Lowest level of a polyomino of 17 squares with hard, attractive and free walls

A · · B ·
C D E F G
H I J K L
M N O P Q

In the union of these 17 unit squares, a particle has the energy ∫|∇ψ|² + ∮αψ², so that ∂ψ/∂n + αψ = 0 on the boundary. Here α = 0 (free, or Neumann) along the right of A and the top of DE; α = −2 along the top of A and the top of G; and α = ∞ (hard, ψ = 0) on every other wall. Bound the lowest eigenvalue λ, in the continuum, and decide its sign. Also bound s = ∫ψ² over the walls with α = −2, for the normalized ground state.

Bounds are rounded outwards (lower ones down, upper ones up). Gaps and the bounds on s come from the printed numbers.

Along a straight run of squares, the energy per unit probability is at least the lowest level of an interval with the same length and end coefficients.

direction | runs | length | α at the ends | level ≥
along x | A | 1 | 0, ∞ | 2.467
along x | B | 1 | ∞, ∞ | 9.869
along x | CDEFG, HIJKL, MNOPQ | 5 | ∞, ∞ | 0.394
along y | ACHM | 4 | −2, ∞ | −4.000
along y | BFKP | 4 | ∞, ∞ | 0.616
along y | DIN, EJO | 3 | 0, ∞ | 0.274
along y | GLQ | 3 | −2, ∞ | −4.000

No square's two runs are cheaper than C's, so slicing gives λ ≥ −3.606.

From above, try a piecewise bilinear ψ with these corner values:

 0 13  ·  0  0  ·
 0  1  0  0  0  0
 0  0  0  0  0  0
 0  0  0  0  0  0
 0  0  0  0  0  0

Summed over A to Q, ∫|∇ψ|² = (654 + 0 + 4 + 4 + 0 + 0 + 0 + 0 + 0 + 0 + 0 + 0 + 0 + 0 + 0 + 0 + 0)/6 = 331/3 and ∫ψ² = (732 + 0 + 4 + 4 + 0 + 0 + 0 + 0 + 0 + 0 + 0 + 0 + 0 + 0 + 0 + 0 + 0)/36 = 185/9. The integral of ψ² is 169/3 where α = −2. So λ ≤ −21/185 ≤ −0.1135.

Hersch's method gives each shared edge its own number p, and adds p∫ψ² over that edge to the energy on one side and −p∫ψ² on the other, which changes nothing in total. Each square then separates into intervals with these Robin coefficients at their ends (α at walls), and λ is at least the lowest square's level. The table gives each interval's two coefficients and its ground state, with rounded constants and coordinates measured within the square, and adds up the exact levels, each rounded down.

square | x ends: ground state | y ends: ground state | level ≥
A | (∞, 0): sin(πx/2) | (2.5, −2): sinh(1.99y + 1.1) | 2.467 − 3.967 = −1.500
B | (∞, ∞): sin(πx) | (−3.37, ∞): sinh(3.36(1−y)) | 9.869 − 11.303 = −1.434
C | (∞, 1.59): sin(2.20x) | (1.67, −2.5): cosh(2.51y + 0.80) | 4.827 − 6.284 = −1.457
D | (−1.59, 1.4): cosh(1.60(1−x) + 1.4) | (1.73, 0): cos(1.03(1−y)) | −2.556 + 1.066 = −1.490
E | (−1.4, 1.83): sinh(1.37(1−x) + 0.98) | (0.48, 0): cos(0.642(1−y)) | −1.891 + 0.412 = −1.479
F | (−1.83, −0.16): cosh(1.92(1−x) − 0.083) | (0.51, 3.37): sin(1.49(1−y) + 0.42) | −3.704 + 2.208 = −1.496
G | (0.16, ∞): sin(1.67(1−x)) | (−0.04, −2): cosh(2.07y − 0.019) | 2.777 − 4.276 = −1.499
H | (∞, −0.53): sin(1.13x) | (1.85, −1.67): sinh(1.66y + 1.5) | 1.284 − 2.768 = −1.484
I | (0.53, 1.31): cos(1.23x − 0.41) | (1.65, −1.73): cosh(1.73y + 1.9) | 1.503 − 3.003 = −1.500
J | (−1.31, 1.24): cosh(1.32(1−x) + 1.8) | (1.55, −0.48): sin(0.489y + 0.31) | −1.731 + 0.239 = −1.492
K | (−1.24, 1.67): sinh(1.20(1−x) + 0.91) | (0.93, −0.51): sinh(0.218y + 0.24) | −1.451 − 0.048 = −1.499
L | (−1.67, ∞): sinh(1.52(1−x)) | (1.03, 0.04): cos(0.898y − 0.85) | −2.300 + 0.806 = −1.494
M | (∞, −0.43): sin(1.24x) | (∞, −1.85): sinh(1.74y) | 1.527 − 3.026 = −1.499
N | (0.43, 0.36): cos(0.860x − 0.46) | (∞, −1.65): sinh(1.49y) | 0.739 − 2.223 = −1.484
O | (−0.36, 1.31): sin(0.601(1−x) + 0.43) | (∞, −1.55): sinh(1.36y) | 0.361 − 1.843 = −1.482
P | (−1.31, 1.43): sinh(1.30(1−x) + 1.5) | (∞, −0.93): sin(0.455y) | −1.693 + 0.207 = −1.486
Q | (−1.43, ∞): sinh(1.19(1−x)) | (∞, −1.03): sinh(0.301y) | −1.407 − 0.091 = −1.498

Hence λ ≥ −1.500, set by A and I. Subdividing tightens this. Each row below uses the optimal p on its grid for the lower bound, and Rayleigh–Ritz with piecewise biquadratic functions for the upper one. The best trial state's kinetic energy is 6.63. Graded parts grow as 1:3:5:… from both ends.

parts per side | numbers p | functions | lower | upper | gap/kinetic energy | time
1 | 24 | 57 | −1.499 | −1.396 | 1.6% | 9 ms
2 equal | 116 | 251 | −1.495 | −1.477 | 0.27% | 20 ms
4 graded | 504 | 1047 | −1.4892 | −1.4849 | 0.065% | 60 ms
8 graded | 2096 | 4271 | −1.48749 | −1.48661 | 0.013% | 0.2 s
16 graded | 8544 | 17247 | −1.48699 | −1.48677 | 0.0033% | 1.2 s

The attraction pulls λ below zero, which the bilinear trial state is the first to prove.

If α = −2 is changed to β, the old ground state shows that the new level is at most −1.48677 + (β + 2)s.

β | lower | upper | hence
−3 | −6.5223 | −6.5219 | s ≤ 5.04
−2.2 | −2.3377 | −2.3373 | s ≤ 4.26
−1.8 | −0.71574 | −0.71529 | s ≥ 3.85
−1 | 0.895 | 0.908 | s ≥ 2.38

The best biquadratic trial state has s = 4.06, with 100.0% along the top of A and <0.1% along the top of G.